A spin glass with local fields on the honeycomb lattice, repeating every 24 sites

The infinite honeycomb lattice consists of the integer points (x, y) with x − y not divisible by 3, with metric R² = x² + xy + y². Spins σ = ±1 have H = −Σ J σσ′ − Σ η σ, with bonds on the pairs at R² = 1. The couplings have periods (4,4) and (−3,6). A cell's sites are a (1,0), b (0,1), c (2,1), d (0,2), e (1,2), f (3,2), g (−1,3), h (1,3), i (2,3), j (4,3), k (−1,4), l (0,4), m (2,4), n (3,4), o (−2,5), p (0,5), q (1,5), r (3,5), s (−1,6), t (1,6), u (2,6), v (0,7), w (2,7), x (1,8). Two letters name a bond, which may cross into the next cell. Unless listed, J = 1 and η = 0.

Sample 1: J = −1 on ab, ce, gw, ru; η = −1 on n; η = 1 on i, u; η = −2 on e, p; η = 2 on c, g, h, k, q.
Sample 2: J = −1 on bd, cs, de, eh, hi, jn; η = −1 on b, d, g, i, j, m; η = −2 on k, l, u; η = 2 on n, p, t, v.
Sample 3: J = −1 on de, eh, fv, fx, hl, jx, nr, uw; η = −1 on b, s, v; η = 1 on p; η = −2 on e, q; η = 2 on o.
Sample 4: J = −1 on hi, ko; η = −1 on j, s; η = 1 on e, p; η = −2 on i, l, t; η = 2 on b, v.

Bound each sample's ground-state energy per cell, E₀, over all configurations of the infinite lattice.

Per cell, E = −S + 2W, where S is the sum of the strengths |J| and |η|, and W is that sum over the broken (positive) terms. A loop with a negative product of J, or a path [a…b] with a negative product of J and its two end fields, must break one of these terms. If such loops and paths are weighted so that those through each term add to at most its strength, their total weight is at most W. Those tried here repeat no letter, paths have at most 6 terms, and loops must close in the infinite lattice.

Sample 1 has S = 53. Its shortest candidates have 3 terms ([eh], [pq]), and the best weights give W ≥ 2. Breaking eh, pq in every cell would pay for these, but gives [csp] no break. Allowing up to 4, 5, 6 terms (11, 23, 46 candidates) gives 6, 6, 7.
The certificate puts weight 1 on [eh], [pq], [edg], [gwu], [hlp], [nmq], abrnjo. So E₀ ≥ −53 + 2·7 = −39.
Setting σ = −1 only on b, d, e, r breaks dg, eh, gw, nr, n, p (a single letter is a field), so W = 7 and E₀ = −39. The shortest loops and paths proved 29% of W. A ground state can break terms with spare strength only at zero density, and here these are as, bd, ce, cs, cv, fi, fv, fx, gk, hi, im, jx, kl, ko, ps, qt, ru, tu, tv, wx, c, i, k.

Sample 2 has S = 56. Its shortest candidates have 3 terms ([bd], [lp], [mn], [tu]), and the best weights give W ≥ 4. Breaking bd, lp, mn, tu in every cell would pay for these, but gives [brn] no break. Allowing up to 4, 5 terms (15, 36 candidates) gives 6, 8.
The certificate puts weight 1 on [bd], [lp], [mn], [tu], [ihl], [nru], [jxfv], [pscv]. So E₀ ≥ −56 + 2·8 = −40.
Setting σ = +1 only on c, e, f, i, m, n, p, q, t, v breaks bd, fx, lp, nr, ps, tu, i, m, so W = 8 and E₀ = −40. The shortest loops and paths proved 50% of W.

Sample 3 has S = 46. Its shortest candidates have 3 terms ([pq], [ps]), and the best weights give W ≥ 1. Breaking p in every cell would pay for these, but gives [bde] no break. Allowing up to 4, 5, 6 terms (5, 10, 32 candidates) gives 3, 3, 6.
The certificate puts weight 1 on [ps], [bde], abrnjo, fvtuwx, [ehimq], [oklpq]. So E₀ ≥ −46 + 2·6 = −34.
Setting σ = +1 only on d, f, g, h, i, j, k, m, n, o, w breaks ao, bd, kl, mq, wx, p, so W = 6 and E₀ = −34. The shortest loops and paths proved 17% of W. Strength is spare on as, ce, cs, cv, dg, fi, gk, gw, hl, jx, mn, qt, ru, o, v.

Sample 4 has S = 50. Its shortest candidates have 3 terms ([lp], [ps], [tv]), and the best weights give W ≥ 2. Breaking tv, p in every cell would pay for these, but gives [bas] no break. Allowing up to 4, 5, 6 terms (10, 17, 43 candidates) gives 5, 7, 8.
The certificate puts weight 1 on [tv], [ecs], [ifv], [ihl], [pqt], [brnj], gkojxw, [baspl]. So E₀ ≥ −50 + 2·8 = −34.
Setting σ = −1 on the whole cell breaks hi, ko, b, e, p, v, so W = 8 and E₀ = −34. The shortest loops and paths proved 25% of W. Strength is spare on ao, bd, cv, de, dg, eh, fx, im, kl, mn, mq, ru, tu, uw.

All this took 0.2 s, with the cell's loops and paths already listed.